Two electrons in a prolate quantum dot

Two electrons in a trap with frequencies 2, 2 and 1 have the relative Hamiltonian H = p² + ¼[4(x² + y²) + z²] + λ/r on ℝ³, in oscillator units, with λ = 9. E₁ ≤ E₂ ≤ … are its triplet levels that are odd in z, with angular momentum 0 about that axis.

Bounds, including ρ, are rounded outwards (lower ones down, upper ones up). Gaps come from the printed numbers.

At λ = 0, the levels (i + ½) + 2(j + 1), with i odd and j = 0, 2, …, begin with 3.5 at (1, 0), 5.5 at (3, 0), 7.5 at (1, 2), 7.5 at (5, 0), 9.5 at (3, 2), 9.5 at (7, 0) and 11.5 at (1, 4). The tangent 9/r ≥ 13.5/2.82 − 4.5r²/2.82³ takes 0.80265 off each squared trap frequency, leaving modes 0.4442 and 1.7881. So E₁ ≥ 7.241 from 4.7872 + 1.5 × 0.4442 + 1 × 1.7881 and E₂ ≥ 8.130 from 4.7872 + 3.5 × 0.4442 + 1 × 1.7881.

Trial functions are rᵏ Y(l, m = 0) exp(−0.35r²), with θ the angle from the z axis and |l| ≤ k ≤ D. H sends rᵏ to [l(l + 1) − k(k + 1)]rᵏ⁻² + λrᵏ⁻¹ + (1.4k + 2.1)rᵏ + (0.51 − 0.75 cos²θ)rᵏ⁺², and between l = 1, 3 and 5, cos²θ has diagonal 3/5, 23/45, 59/117 and couplings √(12/175) and √(400/6237).

Levels rise with λ, and if Eₙ₊₁ ≥ ρ, a state with mean η < ρ and variance σ² proves Eₙ ≥ η − σ²/(ρ − η). So start from E₇ ≥ 11.5, and raise λ while the Ritz value of E₆ (D = 28) stays under that.
λ | Ritz values just below η | η − σ²/(ρ − η) | from here on
4.75 | 7.65, 9.35, 9.70, 11.13 | 11.4611 − (2.1×10⁻⁹)/(11.5 − 11.4611) | E₆ ≥ 11.461
5.5 | 6.30, 7.96, 9.63, 10.01 | 11.3787 − (9.5×10⁻¹⁰)/(11.461 − 11.3787) | E₅ ≥ 11.378
8.75 | 7.63, 9.25, 10.81 | 11.2847 − (1.8×10⁻¹⁰)/(11.378 − 11.2847) | E₄ ≥ 11.284

At λ = 9, take ρ = 11.284. On the lowest three Ritz vectors, each negative eigenvalue μ of H − ρ against (H − ρ)² gives one of Lehmann's lower bounds ρ + 1/μ, from E₃ down. E₁'s gap is relative to its Coulomb shift 4.23.
D | functions | E₃ | E₂ | E₁ | σ² for E₁ | gap | time
4 | 6 | [8.45, 11.92] | [7.22, 10.23] | ≤ 7.903 | 0.65 | – | 5 ms
6 | 12 | [9.13, 11.26] | [7.69, 9.57] | [−27.88, 7.76] | 0.16 | 843% | 8 ms
8 | 20 | [9.53, 11.03] | [8.70, 9.39] | [7.719, 7.733] | 0.026 | 0.33% | 10 ms
12 | 42 | [10.78, 10.91] | [9.3399, 9.3438] | [7.729126, 7.729202] | 0.00026 | 0.0018% | 30 ms
16 | 72 | [10.9002, 10.9023] | [9.343212, 9.343246] | [7.72918407, 7.72918446] | 1.3×10⁻⁶ | 9.2×10⁻⁶% | 40 ms
24 | 156 | [10.902248159, 10.902248255] | [9.343242509, 9.343242510] | [7.729184386, 7.729184387] | 1.3×10⁻¹¹ | 2.4×10⁻⁸% | 0.098 s
For E₁ alone, ρ = 8.130 would have served too. E₁'s trial state has weights 0.6998, 0.2581, 0.0380, 0.0037, 0.0003 in l = 1, 3, 5, 7, 9, and under 0.0001 in each other l.